The cost of spin 27/2 in Fl⁷⁷⁺

In atomic units and in the continuum, 37 electrons around a fixed charge 114 have H = Σ (pᵢ²/2 − 114/rᵢ) + Σ 1/rᵢⱼ, with 666 pairs. E is the lowest energy, and E′ the lowest with 32 spins up and 5 down (total spin at least 27/2). Bound Δ = E′ − E.

Final and intermediate bounds are rounded outwards (lower ones down, upper ones up), with their coefficients rounded in the safe direction. Percentages come from the printed numbers.

1. Bare shells. Each spin has n² places at −6498/n². Freely filled, the shells hold 2, 8, 18, 9. At spin 27/2 they hold 1, 4, 9, 16, 2 up and 1, 4 down. Without repulsion,
E ≥ −6498·(2 + 8/4 + 18/9 + 9/16) = −341145/8 ≥ −42650,
E′ ≥ −6498·(2 + 8/4 + 9/9 + 16/16 + 2/25) ≥ −39510.

2. Screened shells. Let v = δ/(e^(δr) − 1). Lowering the centrifugal 1/r² to v² + δv makes −114v solvable (Eckart), with levels −(114/n − nδ/2)²/2 for all ℓ < n. Once n²δ ≥ 228 a level counts as 0, which is higher. The two fillings give at least
S = −(114 − δ/2)² − 4(57 − δ)² − 9(38 − 3δ/2)² = −38988 + 1596δ − 49δ²/2, if δ ≥ 57/4, which unbinds n = 4 and leaves 9 of the 37 at zero energy;
S′ = −(114 − δ/2)² − 4(57 − δ)² − (9/2)(38 − 3δ/2)² − 8(57/2 − 2δ)² = −38988 + 1995δ − 371δ²/8, if δ ≥ 9.12, which unbinds n = 5 and leaves 2 of the 37 at zero energy.
A cloud with potential Q(1/r − v) turns p²/2 − 114/r into Q/114 of the screened operator plus 1 − Q/114 of the bare one, and each is filled separately.

3. Onsager's inequality. The kernel (1 − e^(−μr))/r < 1/r is positive definite, and completing its square about a potential u(r)/r with u(0) = 0 gives Σ 1/rᵢⱼ ≥ Σ u(rᵢ)/rᵢ − ½∫(u′² + u″²/μ²)dr − 37μ/2. For u = Q(1 − rv) the integral term is Q²(δ + δ³/(5μ²))(15 − π²)/36, and (15 − π²)/36 < 1/7. Here and below, the rows show each energy's best Q from a scan of integers, and one other.
Q = 37, μ = 1.6δ: E ≥ (37/114)S − (77/114)·42650 − (1369/7 + 1369/(35·1.6²) + 37·1.6/2)δ ≥ −41470 + 277.5δ − 7.952δ², at least −39060 for δ = 17.
Q = 41, μ = 1.7δ: E ≥ (41/114)S − (73/114)·42650 − (1681/7 + 1681/(35·1.7²) + 37·1.7/2)δ ≥ −41340 + 285.7δ − 8.812δ², at least −39030 for δ = 16.
Q = 37, μ = 1.6δ: E′ ≥ (37/114)S′ − (77/114)·39510 − (1369/7 + 1369/(35·1.6²) + 37·1.6/2)δ ≥ −39350 + 407.0δ − 15.06δ², at least −36610 for δ = 14.
Q = 42, μ = 1.8δ: E′ ≥ (7/19)S′ − (12/19)·39510 − (1764/7 + 1764/(35·1.8²) + 37·1.8/2)δ ≥ −39320 + 434.1δ − 17.09δ², at least −36570 for δ = 13.

4. Trial states. For this bound, take the fillings 1s² 2p⁶ 2s² 3d¹⁰ 3s² 3p⁶ 4f⁹ and 1s² 2p⁶ 2s² 3d⁵ 3s¹ 3p³ 4f⁷ 4s¹ 4p³ 4d⁵ 5g², which needn't be the atom's own. Average over determinants and drop exchange. By Newton's theorem each pair repels by at most ⟨1/r⟩ of its later member, so each subshell sees a point charge Z* and can be hydrogenic. Within a nodeless one there is a further factor 1 − C(4n, 2n)/16ⁿ, at most 5/8 for 1s, 0.73 for 2p, 0.78 for 3d, 0.81 for 4f and 0.83 for 5g. Some combination of hydrogenic 3d and 4d is orthogonal to the 3d already chosen, and serves as 4d with energy at most −Z*²/32; likewise for 2s, 3s, 3p, 4s and 4p.
1s²: Z* = 114 − 5/16 = 113.6875, energy −2·113.6875²/2 ≤ −12924
2p⁶: Z* = 114 − 2 − 2.5·0.73 = 110.175, energy −6·110.175²/8 ≤ −9103
2s²: Z* = 114 − 8 − 0.5 = 105.5, energy −2·105.5²/8 ≤ −2782
3d¹⁰: Z* = 114 − 10 − 4.5·0.78 = 100.49, energy −10·100.49²/18 ≤ −5610
3s²: Z* = 114 − 20 − 0.5 = 93.5, energy −2·93.5²/18 ≤ −971
3p⁶: Z* = 114 − 22 − 2.5 = 89.5, energy −6·89.5²/18 ≤ −2670
4f⁹: Z* = 114 − 28 − 4·0.81 = 82.76, energy −9·82.76²/32 ≤ −1926
The sum is −35986, and rounding up, E ≤ −35980.
1s²: Z* = 114 − 5/16 = 113.6875, energy −2·113.6875²/2 ≤ −12924
2p⁶: Z* = 114 − 2 − 2.5·0.73 = 110.175, energy −6·110.175²/8 ≤ −9103
2s²: Z* = 114 − 8 − 0.5 = 105.5, energy −2·105.5²/8 ≤ −2782
3d⁵ (5↑, 0↓): Z* = 114 − 10 − 2·0.78 = 102.44, energy −5·102.44²/18 ≤ −2914
3s¹ (1↑, 0↓): Z* = 114 − 15 = 99, energy −99²/18 ≤ −544
3p³ (3↑, 0↓): Z* = 114 − 16 − 1 = 97, energy −3·97²/18 ≤ −1568
4f⁷ (7↑, 0↓): Z* = 114 − 19 − 3·0.81 = 92.57, energy −7·92.57²/32 ≤ −1874
4s¹ (1↑, 0↓): Z* = 114 − 26 = 88, energy −88²/32 = −242
4p³ (3↑, 0↓): Z* = 114 − 27 − 1 = 86, energy −3·86²/32 ≤ −693
4d⁵ (5↑, 0↓): Z* = 114 − 30 − 2 = 82, energy −5·82²/32 ≤ −1050
5g² (2↑, 0↓): Z* = 114 − 35 − 0.5·0.83 = 78.585, energy −2·78.585²/50 ≤ −247
The sum is −33941, and rounding up, E′ ≤ −33940.

Result: Δ ≥ 35980 − 36570 = −590 and Δ ≤ 39030 − 33940 = 5090. The first says less than the trivial Δ ≥ 0, so these bounds don't exclude spin 27/2 from the ground state. The interval from 0 to 5090 is 162% as wide as the bare value of Δ, which step 1 puts at 42650 − 39510 = 3140. A numerical mean field gives −37073 and −34770, so Δ ≈ 2303 (uncertified).

Second case. The cost of spin 21/2 in Hf³⁵⁺. 37 electrons around a fixed charge 72 have H = Σ (pᵢ²/2 − 72/rᵢ) + Σ 1/rᵢⱼ, with 666 pairs. E is the lowest energy, and E′ the lowest with 29 spins up and 8 down (total spin at least 21/2).

1. Bare shells. Each spin has n² places at −2592/n². Freely filled, the shells hold 2, 8, 18, 9. At spin 21/2 they hold 1, 4, 9, 15 up and 1, 4, 3 down. Without repulsion,
E ≥ −2592·(2 + 8/4 + 18/9 + 9/16) = −17010,
E′ ≥ −2592·(2 + 8/4 + 12/9 + 15/16) = −16254.

2. Screened shells. The two fillings give at least
S = −(72 − δ/2)² − 4(36 − δ)² − 9(24 − 3δ/2)² = −15552 + 1008δ − 49δ²/2, if δ ≥ 9, which unbinds n = 4 and leaves 9 of the 37 at zero energy;
S′ = −(72 − δ/2)² − 4(36 − δ)² − 6(24 − 3δ/2)² − (15/2)(18 − 2δ)² = −16254 + 1332δ − 191δ²/4.

3. Onsager's inequality. The kernel (1 − e^(−μr))/r < 1/r is positive definite, and completing its square about a potential u(r)/r with u(0) = 0 gives Σ 1/rᵢⱼ ≥ Σ u(rᵢ)/rᵢ − ½∫(u′² + u″²/μ²)dr − 37μ/2.
Q = 37, μ = 1.6δ: E ≥ (37/72)S − (35/72)·17010 − (1369/7 + 1369/(35·1.6²) + 37·1.6/2)δ ≥ −16261 + 277.5δ − 12.60δ², at least −14734 for δ = 11.
Q = 41, μ = 1.7δ: E ≥ (41/72)S − (31/72)·17010 − (1681/7 + 1681/(35·1.7²) + 37·1.7/2)δ ≥ −16180 + 285.7δ − 13.96δ², at least −14719 for δ = 10.
Q = 37, μ = 1.6δ: E′ ≥ (37/72)S′ − (35/72)·16254 − (1369/7 + 1369/(35·1.6²) + 37·1.6/2)δ ≥ −16254 + 444.0δ − 24.54δ², at least −14246 for δ = 9.
Q = 42, μ = 1.8δ: E′ ≥ (7/12)S′ − (5/12)·16254 − (1764/7 + 1764/(35·1.8²) + 37·1.8/2)δ ≥ −16254 + 476.1δ − 27.86δ², at least −14221 for δ = 8.5.

4. Trial states.
1s²: Z* = 72 − 5/16 = 71.6875, energy −2·71.6875²/2 ≤ −5139
2p⁶: Z* = 72 − 2 − 2.5·0.73 = 68.175, energy −6·68.175²/8 ≤ −3485
2s²: Z* = 72 − 8 − 0.5 = 63.5, energy −2·63.5²/8 ≤ −1008
3d¹⁰: Z* = 72 − 10 − 4.5·0.78 = 58.49, energy −10·58.49²/18 ≤ −1900
3s²: Z* = 72 − 20 − 0.5 = 51.5, energy −2·51.5²/18 ≤ −294
3p⁶: Z* = 72 − 22 − 2.5 = 47.5, energy −6·47.5²/18 ≤ −752
4f⁹: Z* = 72 − 28 − 4·0.81 = 40.76, energy −9·40.76²/32 ≤ −467
The sum gives E ≤ −13045.
1s²: Z* = 72 − 5/16 = 71.6875, energy −2·71.6875²/2 ≤ −5139
2p⁶: Z* = 72 − 2 − 2.5·0.73 = 68.175, energy −6·68.175²/8 ≤ −3485
2s²: Z* = 72 − 8 − 0.5 = 63.5, energy −2·63.5²/8 ≤ −1008
3d⁸ (5↑, 3↓): Z* = 72 − 10 − 3.5·0.78 = 59.27, energy −8·59.27²/18 ≤ −1561
3s¹ (1↑, 0↓): Z* = 72 − 18 = 54, energy −54²/18 = −162
3p³ (3↑, 0↓): Z* = 72 − 19 − 1 = 52, energy −3·52²/18 ≤ −450
4f⁷ (7↑, 0↓): Z* = 72 − 22 − 3·0.81 = 47.57, energy −7·47.57²/32 ≤ −495
4s¹ (1↑, 0↓): Z* = 72 − 29 = 43, energy −43²/32 ≤ −57
4p³ (3↑, 0↓): Z* = 72 − 30 − 1 = 41, energy −3·41²/32 ≤ −157
4d⁴ (4↑, 0↓): Z* = 72 − 33 − 1.5 = 37.5, energy −4·37.5²/32 ≤ −175
The sum gives E′ ≤ −12689.

Result: Δ ≥ 13045 − 14221 = −1176 and Δ ≤ 14719 − 12689 = 2030. The first says less than the trivial Δ ≥ 0, so these bounds don't exclude spin 21/2 from the ground state. The interval from 0 to 2030 is 269% as wide as the bare value of Δ, which step 1 puts at 17010 − 16254 = 756. A numerical mean field gives −13625 and −13174, so Δ ≈ 451 (uncertified).